Weighted cluster bounds for the pair-hopping model on the orthogonal-dimer chain at n = 1

Spin-½ electrons move on an infinite one-dimensional lattice with sites A, B, C and D in each cell. Each cell's bonds, with the far end's cell offset in brackets, are of three types:
  α (sides): A–B, A–C, B–D, C–D, with t = 1, W = 1
  β (dimers): B–C, with t = 1.5, W = 2.25
  γ (dimers): D–A(1), with t = 1.5, W = 2.25
Each site has three bonds.

  H = Σ_bonds [−t T_ij − W P_ij] + Σ_sites U d_i,

with T_ij = Σ_σ (c†_iσ c_jσ + h.c.), n_i = n_i↑ + n_i↓, d_i = n_i↑ n_i↓ and P_ij = c†_i↑ c†_i↓ c_j↓ c_j↑ + h.c. Here U = 2. There is n = 1 electron per site, and e is the ground-state energy per site. How well do clusters of 2 to 8 sites bound e from below?

Bounds are rounded outwards (lower ones down, upper ones up), and levels are rounded down unless marked “about”. Unless stated otherwise, gaps and percentages come from the printed numbers.

Single bonds. Sharing each site's terms equally among its bonds writes H as a sum of two-site operators h.
  α, 4 per cell (1 = A, 2 = B): h = −T_12 − P_12 + (2/3)(d_1 + d_2). With N = 0 to 4 electrons the lowest levels are 0, −1, −1/6 − (1/6)√145 ≥ −2.1736, −1/3 and 4/3.
  β, 1 per cell (1 = B, 2 = C): h = −1.5 T_12 − 2.25 P_12 + (2/3)(d_1 + d_2). The levels are 0, −1.5, −3.8944, −5/6 and 4/3.
  γ, 1 per cell (1 = D, 2 = A): the same h as β.
The minima add, so e ≥ [4 × (−2.1736) − 3.8944 − 3.8944]/4 = −4.1208.

Upper bounds come from trial states. Uncorrelated sites, filled at random so as to minimize just the on-site terms, have energy 0. A Hartree–Fock state with no appreciable local spins and about equal densities on equivalent sites gives e ≤ −1.7579. Matrix-product states of bond dimension 16 and 40 give e ≤ −1.7844 and −1.7882. A gap is the distance from a lower bound to −1.7882, relative to the energy 1.7882 gained over the uncorrelated sites.

Anderson's clusters. Averaging a ground state over the lattice's symmetries keeps its energy and gives equivalent terms equal means. The equivalent sites are A ~ D and B ~ C. So if a cluster operator h has the same total coefficient, for each type of term, as one cell of H − μ Σ n_i, then 4e − 4μ = ⟨h⟩, which is at least the lowest level λ of h over all sectors of particle number and Sᶻ. Each bound has its own best μ, and a cluster's means refer to a mixture of the lowest states of h with the right density. Several clusters (I, II, …) may share h, and then their λ add. In equal sharing, each of them counts once for every symmetric copy that it has per cell. The table gives the lower bound on e when each total is shared equally, and when the shares are optimized. Sites are named by position, so B1 is site B of cell 1.
row | sites | shape | bonds | largest sector | equal weights | optimized | gap | seconds
(a) | A0 B0 C0; B0 D0 A1 | triangle; path | 2α 1β; 1α 1γ | 9 | −2.4698 | −2.1061 | 18% | 0.1
(b) | B0 C0 D0 A1 | triangle, one dangling site | 2α 1β 1γ | 36 | −2.0570 | −2.0021 | 12% | <0.1
(c) | A0 B0 C0 D0 A1 | two triangles, one dangling site | 4α 1β 1γ | 100 | −1.9004 | −1.8465 | 3.3% | 0.1
(d) | B0 C0 D0 A1 B1 C1 | two triangles | 4α 2β 1γ | 400 | −1.8594 | −1.8594 | 4.0% | 0.2
(e) | D0 A1 B1 C1 D1 A2 | two triangles, two dangling sites | 4α 1β 2γ | 400 | −1.8417 | −1.8296 | 2.3% | 0.3
(f) | A0 B0 C0 D0 A1 B1 C1 | three triangles | 6α 2β 1γ | 1225 | −1.9007 | −1.8077 | 1.1% | 1
(g) | A0 B0 C0 D0 A1 B1 C1 D1 | four triangles | 8α 2β 1γ | 4900 | −1.9091 | −1.8066 | 1.0% | 4
With equal weights (f) and (g) each lose to some smaller cluster. Optimized, (e) with 6 sites beats every equal-weight row.

Number the sites as listed, from 1. Row (a) has bonds α 12 13, β 23 in I and α 12, γ 23 in II. Its optimized weights, at μ = 2.27, round to
  h on I = −3.23(T_12 + T_13)/2 − 1.5 T_23 − 1.75(P_12 + P_13)/2 − 2.25 P_23 + 1.64 d_1 + 3.3(d_2 + d_3)/2 − 2.24 n_1 − 4.37(n_2 + n_3)/2.
  h on II = −0.77 T_12 − 1.5 T_23 − 2.25 P_12 − 2.25 P_23 + 1.2 d_2 + 1.16 d_3 + 0.7 d_1 − 1.27 n_2 − 1.03 n_3 − 0.17 n_1.
With 0, 1, 2, … electrons the lowest levels are about 0.00, −5.36, −11.089, −11.084, −11.077, −9.36, −8.28 on I; 0.00, −2.78, −6.423, −6.419, −6.420, −3.65, −1.88 on II. The proved minima give e ≥ [−11.0895 − 6.4228 + 2.27 × 4]/4 ≥ −2.1081. A separate certificate, not shown, has less rounded coefficients, and its own minima over all particle numbers give −2.1061.

Row (c) has bonds α 12 13 24 34, β 23, γ 45. Its optimized weights, at μ = 2.48, round to
  h = −1.74(T_12 + T_13)/2 − 2.26(T_24 + T_34)/2 − 1.5 T_23 − 1.5 T_45 − 0.72(P_12 + P_13)/2 − 3.28(P_24 + P_34)/2 − 2.25 P_23 − 2.25 P_45 + 0.21 d_1 + 1.62 d_4 + 2.17 d_5 + 4(d_2 + d_3)/2 − 0.39 n_1 − 2.42 n_4 − 2.15 n_5 − 4.96(n_2 + n_3)/2.
The levels are about 0.00, −5.40, −11.54, −14.35, −17.303, −17.306, −17.307, −16.23, −15.86, −13.42, −11.84. The proved minimum gives e ≥ [−17.3074 + 2.48 × 4]/4 ≥ −1.8469. A separate certificate with less rounded coefficients gives −1.8465.

Row (e) has bonds α 23 24 35 45, β 34, γ 12 56. Its optimized weights, at μ = 2.97, round to
  h = −4(T_23 + T_24 + T_35 + T_45)/4 − 1.5 T_34 − 1.5(T_12 + T_56)/2 − 4(P_23 + P_24 + P_35 + P_45)/4 − 2.25 P_34 − 2.25(P_12 + P_56)/2 + 2.61(d_1 + d_6)/2 + 1.39(d_2 + d_5)/2 + 4(d_3 + d_4)/2 − 2.89(n_1 + n_6)/2 − 3.05(n_2 + n_5)/2 − 5.94(n_3 + n_4)/2.
The levels are about 0.00, −5.51, −11.54, −13.73, −16.08, −17.70, −19.198, −19.03, −19.196, −18.59, −18.31, −16.66, −15.76. The proved minimum gives e ≥ [−19.1985 + 2.97 × 4]/4 ≥ −1.8297. A separate certificate with less rounded coefficients gives −1.8296.

Row (g) has bonds α 12 13 24 34 56 57 68 78, β 23 67, γ 45. In its certificate, at μ = 2.12, h is the sum over rows of the coefficient times the average of the operators.
operators | equal share | mean at equal shares (uncertified) | optimized coefficient, rounded
T_ij on α bonds, total −4:
  T_12, T_13, T_68, T_78 | 1/2 | 0.47 | −1.26
  T_24, T_34, T_56, T_57 | 1/2 | 0.28 | −2.74
d_i on A and D, total 4:
  d_1, d_8 | 1/2 | 0.13 | 0.13
  d_4, d_5 | 1/2 | 0.32 | 3.87
P_ij on α bonds, total −4:
  P_12, P_13, P_68, P_78 | 1/2 | 0.03 | −0.74
  P_24, P_34, P_56, P_57 | 1/2 | 0.05 | −3.26
n_i on A and D, total −4.24:
  n_1, n_8 | 1/2 | 1.12 | −0.33
  n_4, n_5 | 1/2 | 1.03 | −3.91
The terms that leave no choice add −1.5(T_23 + T_67)/2 − 1.5 T_45 + 4(d_2 + d_3 + d_6 + d_7)/4 − 2.25(P_23 + P_67)/2 − 2.25 P_45 − 4.24(n_2 + n_3 + n_6 + n_7)/4.
The levels are about 0.00, −3.91, −8.15, −10.41, −12.85, −14.12, −15.59, −15.65, −15.706, −15.697, −15.701, −14.96, −14.50, −13.62, −13.03, −10.81, −8.96. The proved minimum gives e ≥ [−15.7063 + 2.12 × 4]/4 ≥ −1.8066. Equal weights let ⟨T_12⟩ exceed ⟨T_24⟩ by 0.19, and the optimum brings both to about 0.43.

Reweighting (g) gains 0.1025, or 85% of its gap at equal weights. By the unrounded bounds of separate runs, reweighting only d_i gives 21% of that gain, only T_ij gives 17%, only n_i gives 15% and only P_ij gives 2%. Reweighting all but d_i gives 25%, all but T_ij gives 88%, all but n_i gives 55% and all but P_ij gives 88%.

The gap 0.0184 of (g) splits among the terms of H by the difference of their uncertified means:
term | coefficient per site | mean in the bound | in the best trial state | part of the gap
T_ij on α bonds | −1 | 0.43001 | 0.37321 | 0.05680
T_ij on β bonds | −0.375 | 1.78636 | 1.82465 | −0.01436
T_ij on γ bonds | −0.375 | 1.76623 | 1.81210 | −0.01720
d_i on A and D | 1 | 0.31396 | 0.30744 | −0.00652
d_i on B and C | 1 | 0.23810 | 0.24173 | 0.00363
P_ij on α bonds | −1 | 0.09144 | 0.07786 | 0.01358
P_ij on β bonds | −0.5625 | 0.45302 | 0.46677 | −0.00773
P_ij on γ bonds | −0.5625 | 0.44465 | 0.46221 | −0.00988
These approximate parts add up to 0.01832.

Result: −1.8066 ≤ e ≤ −1.7882, a gap of 1.0%. The lower bound comes from row (g), as worked above. The best mean-field energy found, −1.7579, is too high by 0.0303 to 0.0487.